Is there a bond in the 4fφ state of LiH³⁺?

An electron in ℝ³ has H = −½Δ − 3/r_A − 1/r_B in atomic units, with A and B fixed R apart. In ξ = (r_A+r_B)/R and η = (r_B−r_A)/R, the level that becomes 4f in the united atom, 4fφ, has axial angular momentum m = 3, no node in ξ and no node in η. With its energy E(R), does W = E + 3/R have a well, or dip under its limit at infinite R?

Bounds are rounded outwards (lower ones down, upper ones up), with R²E rounded down, distances after "good to" up and chords' coefficients to the nearest. The percentage and the limit on t come from the printed numbers, and are rounded down.

At large R, 4fφ becomes A's n = 4 parabolic state with n₁ = 0, n₂ = 0, at −9/32. There W ≈ −9/32 + 2/R + 40/(3R³) (uncertified), which repels at long range through the charges 1 and 2 of the fragments.

With E = −2p²/R², 2r_Ar_B(H−E) is the sum of X = −∂(ξ²−1)∂ + 9/(ξ²−1) + p²(ξ²−1) − 4Rξ on ξ > 1 and Y = −∂(1−η²)∂ + 9/(1−η²) + p²(1−η²) − 2Rη on |η| < 1. X's lowest eigenvalue α and Y's lowest β grow with p and cancel at the level, so 4fφ lies above a trial energy exactly when α + β > 0 there. On Laguerre and Legendre series, X and Y are diagonal plus a sum of squares. Dropping the squares beyond a cut gives exact floors under α and β, and zeroing the coefficients beyond it gives ceilings. At R = 59.1, cuts at N Laguerre and L Legendre terms give:
N | L | W ≥ | W ≤ | above −9/32?
2 | 8 | −0.5999 | −0.2102 | undecided
2 | 10 | −0.4451 | −0.2327 | undecided
2 | 12 | −0.3131 | −0.2432 | undecided
2 | 14 | −0.2553 | −0.2465 | yes
2 | 16 | −0.2481 | −0.2472 | yes
2 | 18 | −0.2475 | −0.2473 | yes

By the virial theorem the product RE falls as R grows, with slope −⟨−½Δ⟩. So a floor under E at R keeps W ≥ −9/32 inwards as far as (RE + 3)/(−9/32). From R = 80:
E(80) ≥ −0.294, so RW ≥ 80×(−0.294) + 3 = −20.52, good to 73.
E(73) ≥ −0.295, so RW ≥ 73×(−0.295) + 3 = −18.535, good to 66.
E(66) ≥ −0.297, so RW ≥ 66×(−0.297) + 3 = −16.602, good to 59.1.
E(59.1) ≥ −0.299, so RW ≥ 59.1×(−0.299) + 3 = −14.6709, good to 52.2.
E(52.2) ≥ −0.301, so RW ≥ 52.2×(−0.301) + 3 = −12.7122, good to 45.2.
E(45.2) ≥ −0.304, so RW ≥ 45.2×(−0.304) + 3 = −10.7408, good to 38.2.
E(38.2) ≥ −0.308, so RW ≥ 38.2×(−0.308) + 3 = −8.7656, good to 31.2.
E(31.2) ≥ −0.313, so RW ≥ 31.2×(−0.313) + 3 = −6.7656, good to 24.1.
E(24.1) ≥ −0.322, so RW ≥ 24.1×(−0.322) + 3 = −4.7602, good to 17.
E(17) ≥ −0.338, so RW ≥ 17×(−0.338) + 3 = −2.746, good to 9.8.
E(9.8) ≥ −0.374, so RW ≥ 9.8×(−0.374) + 3 = −0.6652, good to 2.4.
E(2.4) ≥ −0.474, so RW ≥ 2.4×(−0.474) + 3 = 1.8624, which isn't negative.
These 12 steps (60 ms) prove W ≥ −9/32 for all R ≤ 80. They exclude neither a well above −9/32 nor one beyond 80. The 2/R alone would allow steps of 2/(9/32) ≈ 7.11; the first is 7, and the shortest but the last 6.9.

As the lowest level of its symmetry, 4fφ also has a concave R²E, since in lengths scaled by R it is the minimum of expectation values that are linear in R. So its chords are floors, and 5 of them (with coefficients shown rounded) do the same work:
0 to 5: R²E from 0 to −10.71, so W ≥ 0.858/R ≥ 0.17160
5 to 10: R²E from −10.71 to −37.21, so W ≥ 15.79/R² − 2.3/R ≥ −0.07210
10 to 20: R²E from −37.21 to −131.95, so W ≥ 57.53/R² − 6.474/R ≥ −0.18214
20 to 40: R²E from −131.95 to −489.7, so W ≥ 225.8/R² − 14.8875/R ≥ −0.24540
40 to 80: R²E from −489.7 to −1879.85, so W ≥ 900.45/R² − 31.7538/R ≥ −0.27995

At R = 59.1, E ≤ −0.29810 lies at least 0.0168 under −9/32, which is at least 33% of the repulsion 3/59.1. Multiplying both charges by t and dividing R by t multiplies E by t² and the repulsion by t³, so 4fφ would dip under its limit for t < 0.33.